Laser alignment of dimethylstannane at 20 GW/cm²

Treat dimethylstannane (SMILES [CH3][SnH2][CH3]) as a rigid rotor with polarizabilities 11.73, 10.39 and 9.35 Å³ along its principal axes of inertia a, b and c (B3LYP/def2-SVPD), in a linearly polarized, nonresonant laser. With no angular momentum about the polarization, a state is a function of the polarization's direction n = (x, y, z) in that frame. In GHz, with L = −i n×∇ on the unit sphere, rounded rotational constants, a coupling of 0.3163 per Å³·GW/cm² and an isotropic shift dropped,

H = 9.65 L_x² + 4.54 L_y² + 3.38 L_z² − 15.1x² − 6.6y².

Ignoring nuclear spin, bound the ground level E, the distance δ to the lowest level that is odd under n → −n, and the alignment ⟨x²⟩. All claims are about this model, not about experiment.

Bounds, including derived ones, are rounded outwards (lower ones down, upper ones up). Percentages come from the printed numbers.

Write X = x², Y = y² and Z = z², so that X + Y + Z = 1. Since ‖(iL_x − w·yz)ψ‖² ≥ 0, L_x² ≥ w(Z − Y) − w²YZ for any real w, and cyclically for the other axes. The choices w = (−0.1915, 1.053, −0.897) give

9.65 L_x² ≥ −1.847975(Z − Y) − 0.3538872125YZ,
4.54 L_y² ≥ 4.78062(X − Z) − 5.03399286ZX,
3.38 L_z² ≥ −3.03186(Y − X) − 2.71957842XY,

so H ≥ U ≈ −7.2875X − 7.7839Y − 6.6286Z − 0.3539YZ − 5.034ZX − 2.7196XY. A quadratic on a triangle is lowest at a corner, or at a stationary point of an edge or of the inside. The corners give −7.2875, −7.7839 and −6.6286, and the stationary points −8.2381 at (0.565, 0, 0.435) and −8.2382 at (0.409, 0.591, 0). Hence E ≥ −8.239, where the potential alone gives −15.1.

The table shows what each square is worth, with the other w's optimized again. If the w's add to zero, U is the local energy of the exponential of a quadratic form, as in Barta's method. Slack is the distance to the best upper bound below, −7.8263408, relative to the zero-point energy 7.27.

choice | bound | slack
all three free | −8.239 | 5.7%
sum zero: (−0.1816, 1.06, −0.8784) | −8.245 | 5.8%
without 9.65 L_x² | −8.477 | 8.9%
without 4.54 L_y² | −9.63 | 25%
without 3.38 L_z² | −9.18 | 19%

Here the third free parameter gains almost nothing over Barta's form.

From above, a constant has energy −21.7/3, so E ≤ −7.233, too high by 8.2% of the zero-point energy. To converge, keep the spherical harmonics of one parity up to degree J (Ritz's upper bound), and among the rest replace the potential by −15.1. That lowers H and leaves only degree J + 2 coupled, while higher degrees lie above 3.38(J + 4)(J + 5) − 15.1.

J (even, odd) | E | odd level | δ | time
0, 1 | [−8.02, −7.23] | [−2.75, −2.45] | [4.4, 5.6] | 9 ms
2, 3 | [−7.8266, −7.8232] | [−2.70135, −2.70083] | [5.1218, 5.1258] | 10 ms
4, 5 | [−7.8263432, −7.8263408] | [−2.70131484, −2.70131464] | [5.12502, 5.12503] | 10 ms

This passes the three squares at J = 0. Without the laser δ would be 7.92, so it is now 0.65 of that. E is concave in the coefficient 15.1 of −x², with slope −⟨x²⟩. It is at least −7.74066 at 14.9 and −7.91239 at 15.3, and at most −7.82634 midway. So (−7.74066 + 7.82634)/0.2 ≤ ⟨x²⟩ ≤ (−7.82634 + 7.91239)/0.2, and the a axis of dimethylstannane has 0.4284 ≤ ⟨x²⟩ ≤ 0.4303. The last Ritz state has means (0.429, 0.297, 0.274) for (X, Y, Z), uncertified.

Gaps and ratios use the printed bounds unless stated. Intermediate decimals and uncertified values are each rounded from full precision.